Electrons at fillings 1/5, 3/8 and 2/3 of graphene's N = 1 Landau level, with Rytova–Keldysh screening

Spin-polarized electrons on the infinite plane are confined to graphene's N = 1 Landau level, with ν particles per flux quantum. Lengths are in magnetic lengths ℓ, and energies in e²/ℓ. The sheet is polarizable, with screening length 4. The pair potential is v(r) = ∫₀^∞ exp(−z) dz/√(r² + 16z²), with transform v̂(k) = 2π/(k(1 + 4k)). The level's form factor is F = 1 − (1/4)x, with x = k². We bound ε, the least interaction energy per particle less the uniform mean field, in this projected model.

Bounds are rounded outwards: lower ones and their terms down, and upper ones (the trial states' energies) up. Gaps and percentages come from the printed numbers.

The guiding centres Rⱼ have a structure factor s = ⟨|Σⱼ exp(ik·Rⱼ)|²⟩/N ≥ 0, averaged over angles and without the mean density's peak. Write x = k² and [f] = ∫s f exp(−x/2) dx. A particle has on average aₘ = 2ν − 2(−1)ᵐ + [Lₘ] ≥ 0 partners of relative angular momentum m, with Laguerre's Lₘ(x). The statistics make aₘ = 0 for even m. Pairs of holes can't be negative in number either, so aₘ ≥ 8 − 4/ν for odd m. With U = (1 − (1/4)x)² v̂/(4π), ε = ε₀ + [U]/2, where ε₀ = −½∫U exp(−x/2) dx = −0.17548, rounded down. Since s ≥ 0, any W ≤ U has [W] ≤ [U]. A certificate is a W whose moment the constraints bound from below. Interval arithmetic proves each inequality for all x > 0.

Those are the pair constraints. For three-fermion operators O, ⟨O†O + OO†⟩ ≥ 0 gives matrix conditions on the same unknowns. T2 is for a pair with odd m and a hole with angular momentum j about it, up to some m + j. Its diagonal is aₘ/4 + [ψ] ≥ 1, where ψ = 2(i!/(i + l)!) xˡ Lᵢ⁽ˡ⁾(x)² exp(−x/2), i = min(m, j) and l = |m − j|. T1 is for three particles, up to some total angular momentum, and starts with 3a₁ + a₃ ≥ 16 − 16/(3ν).

ν = 1/5.
W = 0.0659L₀ + 0.0353L₁ + 0.0177L₂ + 0.0075L₃ + 0.0027L₄ + 0.0008L₅ = 0.1299 − 0.108x + 0.0644x²/2 − 0.0263x³/6 + 0.0067x⁴/24 − 0.0008x⁵/120 ≤ U

x | 0.5 | 1 | 1.5 | 2 | 4 | 5.7 | 10 | 13.8
U | 0.1414 | 0.0562 | 0.0270 | 0.0133 | 0 | 0.0036 | 0.0261 | 0.0509
W | 0.0834 | 0.0500 | 0.0269 | 0.0119 | −0.0028 | 0.0033 | 0.0116 | 0.0400

So [W] = 0.0854 − 0.2598ν + 0.0353a₁ + 0.0075a₃ + 0.0008a₅, and ε ≥ −0.17548 + 0.01672 = −0.15876.

ν = 3/8.
W = 0.02248L₀ + 0.00912L₁ + 0.0029L₂ − 0.00049L₄ = 0.03401 − 0.01296x − 0.00004x²/2 + 0.00196x³/6 − 0.00049x⁴/24 ≤ U

x | 0.5 | 1 | 2 | 2.8 | 4 | 9.2 | 15
U | 0.1414 | 0.0562 | 0.0133 | 0.0035 | 0 | 0.0212 | 0.0592
W | 0.0276 | 0.0213 | 0.0103 | 0.0035 | −0.0025 | 0.0212 | −0.0960

So [W] = 0.03154 − 0.06802ν + 0.00912a₁, and ε ≥ −0.17548 + 0.00301 = −0.17247.

ν = 2/3. Use T2 for m = 1 and j = 2, with ψ = x(2 − x)² exp(−x/2). The optimum with pair constraints alone violates it, with a₁/4 + [ψ] = 0.926.
W = 0.03475L₀ + 0.01695L₁ + 0.00481L₂ + 0.00055L₃ + 0.00428ψ = 0.05706 − 0.02822x + 0.00646x²/2 − 0.00055x³/6 + 0.00428ψ ≤ U

x | 0.5 | 1 | 2.4 | 4 | 6.2 | 10 | 13.5
U | 0.1414 | 0.0562 | 0.0072 | 0 | 0.0055 | 0.0261 | 0.0489
W | 0.0475 | 0.0346 | 0.0072 | −0.0007 | 0.0055 | 0.0246 | 0.0482

So [W] = 0.00518 + 0.01426(a₁ − 2) + 0.00001(a₃ − 2) + 0.00428(a₁/4 + [ψ] − 1) + 0.00054(3a₁ + a₃ − 8), and ε ≥ −0.17548 + 0.00259 = −0.17289.

Upper bounds come from Hartree–Fock states. Uniform occupation gives νε₀, and each density wave adds its direct energy less its exchange.

State | ν = 1/5 | ν = 3/8 | ν = 2/3
uniform occupation | −0.0350 | −0.0658 | −0.1169
stripes | −0.1329 (period 5.5) | −0.1492 (period 4.7) | −0.1609 (period 4.8)
triangular Wigner crystal | −0.1503 | −0.1582 | −0.1664 (of holes)
triangular crystal of 2-particle bubbles | −0.1257 | −0.1526 | −0.1622 (of holes)
triangular crystal of 3-particle bubbles | – | −0.1425 | −0.1555 (of holes)

Optimized lower bounds follow, first from the pair constraints up to a given m, and last with one group of them left out.

Constraints | ν = 1/5 | ν = 3/8 | ν = 2/3 | Time
s ≥ 0 alone | −0.1755 | −0.1755 | −0.1755 | –
m ≤ 1 | −0.1707 | −0.1747 | −0.1748 | 0.04 s
m ≤ 3 | −0.1612 | −0.1729 | −0.1732 | 0.06 s
m ≤ 5 | −0.1586 | −0.1725 | −0.1732 | 0.06 s
m ≤ 7 | −0.1582 | −0.1725 | −0.1732 | 0.08 s
m ≤ 11 | −0.1581 | −0.1722 | −0.1731 | 0.1 s
m ≤ 15 | −0.1581 | −0.1722 | −0.1730 | 0.2 s
m ≤ 19 | −0.1580 | −0.1722 | −0.1730 | 0.1 s
pairs and T1 to 15 | −0.1580 | −0.1717 | −0.1730 | 0.3 s
pairs and T2 to 4 | −0.1580 | −0.1722 | −0.1728 | 0.2 s
pairs and T2 to 10 | −0.1578 | −0.1699 | −0.1719 | 0.7 s
pairs and T1 to 15 and T2 to 16 | −0.1574 | −0.1694 | −0.1715 | 1.5 s
m ≤ 19 without the statistics' zeros | −0.1581 | −0.1728 | −0.1732 | –
m ≤ 19 without aₘ ≥ 0 | −0.1748 | −0.1750 | −0.1730 | –
m ≤ 19 without hole pairs | – | – | −0.1752 | –

With gaps relative to the best trial state's gain over uniform occupation:
At ν = 1/5, −0.1574 ≤ ε ≤ −0.1503 (6.2%); T1 and T2 close 7.8% of the gap that pairs leave.
At ν = 3/8, −0.1694 ≤ ε ≤ −0.1582 (12%); T1 and T2 close 20% of the gap that pairs leave.
At ν = 2/3, −0.1715 ≤ ε ≤ −0.1664 (10%); T1 and T2 close 23% of the gap that pairs leave.

The first amplitudes at the relaxations' optima are uncertified, and 0 means under 0.0005.

m | 1 | 3 | 5 | 7
pseudopotential Vₘ | 0.263 | 0.202 | 0.171 | 0.151
ν = 1/5: aₘ with pair constraints | 0 | 0 | 0 | 0.83
with T1 and T2 | 0 | 0 | 0.36 | 1.08
in the best trial state | 0.01 | 0.17 | 0.71 | 1.38
ν = 3/8: aₘ with pair constraints | 0 | 1.37 | 4.63 | 0.57
with T1 and T2 | 0 | 2.45 | 2.07 | 0.95
in the best trial state | 0.46 | 1.80 | 2.13 | 1.34
ν = 2/3: aₘ with pair constraints | 2.00 | 2.19 | 4.47 | 2.45
with T1 and T2 | 2.00 | 2.78 | 3.09 | 2.50
in the best trial state | 2.14 | 2.70 | 3.04 | 2.76